Spectral gap of a quantum graph with eight vertices and 15 wires

The wires are BH, GH of length 1; AC, AD, BC, BD, BG, FG of length 2; CE, DE, DF, EH, FH of length 3; AB, AG of length 4. The Hamiltonian is −d²/dx², with ψ continuous and outgoing slopes that add up to zero at each vertex, so λ₁ = 0. Bound the gap λ₂. How far does it fall when a wire is cut at its midpoint?

Bounds are rounded outwards (lower ones down, upper ones up). Percentages and ratios come from the printed bounds.

No single cut disconnects the graph, so rearrangement compares it with a ring of the same length 37: λ₂ ≥ 4π²/1369 ≥ 0.0288.

From above, take ψ linear on each wire, with A = −5, B = 1, C = −9, D = −1, E = −9, F = 12, G = 7, H = 5.

wire | ℓ | ∫ψ′² | ∫ψ | ∫ψ²
AB | 4 | 9 | −8 | 28
AC | 2 | 8 | −14 | 302/3
AD | 2 | 8 | −6 | 62/3
AG | 4 | 36 | 4 | 52
BC | 2 | 50 | −8 | 146/3
BD | 2 | 2 | 0 | 2/3
BG | 2 | 18 | 8 | 38
BH | 1 | 16 | 3 | 31/3
CE | 3 | 0 | −27 | 243
DE | 3 | 64/3 | −15 | 91
DF | 3 | 169/3 | 33/2 | 133
EH | 3 | 196/3 | −6 | 61
FG | 2 | 25/2 | 19 | 554/3
FH | 3 | 49/3 | 51/2 | 229
GH | 1 | 4 | 6 | 109/3
all | 37 | 1937/6 | −2 | 1277

With its mean removed, λ₂ ≤ (1937/6)/(1277 − (−2)²/37) = 71669/283470 ≤ 0.2529.

On all such functions, ∫ψ′² − 0.24∫ψ² has the diagonal (0.54, 1.87, 0.7733, 0.8667, 0.28, 0.5267, 1.53, 2.027) and the off-diagonals −1.04 for ℓ = 1, −0.58 for ℓ = 2, −0.4533 for ℓ = 3 and −0.41 for ℓ = 4. Of its pivots 0.540, 1.56, −0.518, 2.80, 0.513, 0.430, 0.898, 0.527, one is negative, so these functions' gap exceeds 0.24. The rest of a general ψ vanishes at the vertices, adds its energy without a cross term, and costs at least π²/16. By Cauchy–Schwarz, 1/λ₂ ≤ 1/0.24 + 16/π², so λ₂ ≥ 0.1727. Dividing the wires into equal elements, the same two arguments give:

length | nodes | lower | upper | width/upper | time
1 | 30 | 0.2202 | 0.2253 | 2.3% | 2 ms
1/2 | 67 | 0.2209 | 0.2222 | 0.59% | 4 ms
1/4 | 141 | 0.22109 | 0.22141 | 0.14% | 10 ms
1/8 | 289 | 0.221136 | 0.221215 | 0.036% | 60 ms

On a wire of length ℓ, a solution of energy k² is fixed by its end values, which allows an exact count. The number of levels below k² is Σ⌊kℓ/π⌋ plus the number of negative Gaussian pivots of the vertex matrix with diagonal Σ cot kℓ and off-diagonals −1/sin kℓ.

Here every kℓ is below π, so only the pivots count.

k | pivots, A to H | count
0.47026 | 0.818, 2.49, −3.47, 4.16, 0.726, 0.787, 1.28, 0.00098 | 1
0.47027 | 0.818, 2.49, −3.47, 4.16, 0.726, 0.787, 1.28, −0.00056 | 2

The count alone gives 0.2211444 ≤ λ₂ ≤ 0.2211539, and its lower bound is 7.7 times the first one.

A cut only removes a constraint, so it cannot raise λ₂. The same count is repeated for each wire.

cut | trial ψ at its vertices | new λ₂ ≥ | new λ₂ ≤ | change of midpoint
EH | −9, 5 | 0.12842 | 0.12843 | −42%
DF | −1, 12 | 0.13972 | 0.13973 | −37%
AG | −5, 7 | 0.15371 | 0.15372 | −30%
BC | 1, −9 | 0.15468 | 0.15469 | −30%
DE | −1, −9 | 0.14159 | 0.14160 | −36%
FH | 12, 5 | 0.18406 | 0.18407 | −17%
AB | −5, 1 | 0.19129 | 0.19130 | −13%
BG | 1, 7 | 0.19508 | 0.19509 | −12%
FG | 12, 7 | 0.17432 | 0.17433 | −21%
AC | −5, −9 | 0.15981 | 0.15982 | −28%
AD | −5, −1 | 0.15392 | 0.15393 | −30%
BH | 1, 5 | 0.17397 | 0.17398 | −21%
BD | 1, −1 | 0.20439 | 0.20440 | −7.6%
GH | 7, 5 | 0.19864 | 0.19865 | −10%
CE | −9, −9 | 0.14747 | 0.14748 | −33%

Among these, the largest fall is 42%, for EH.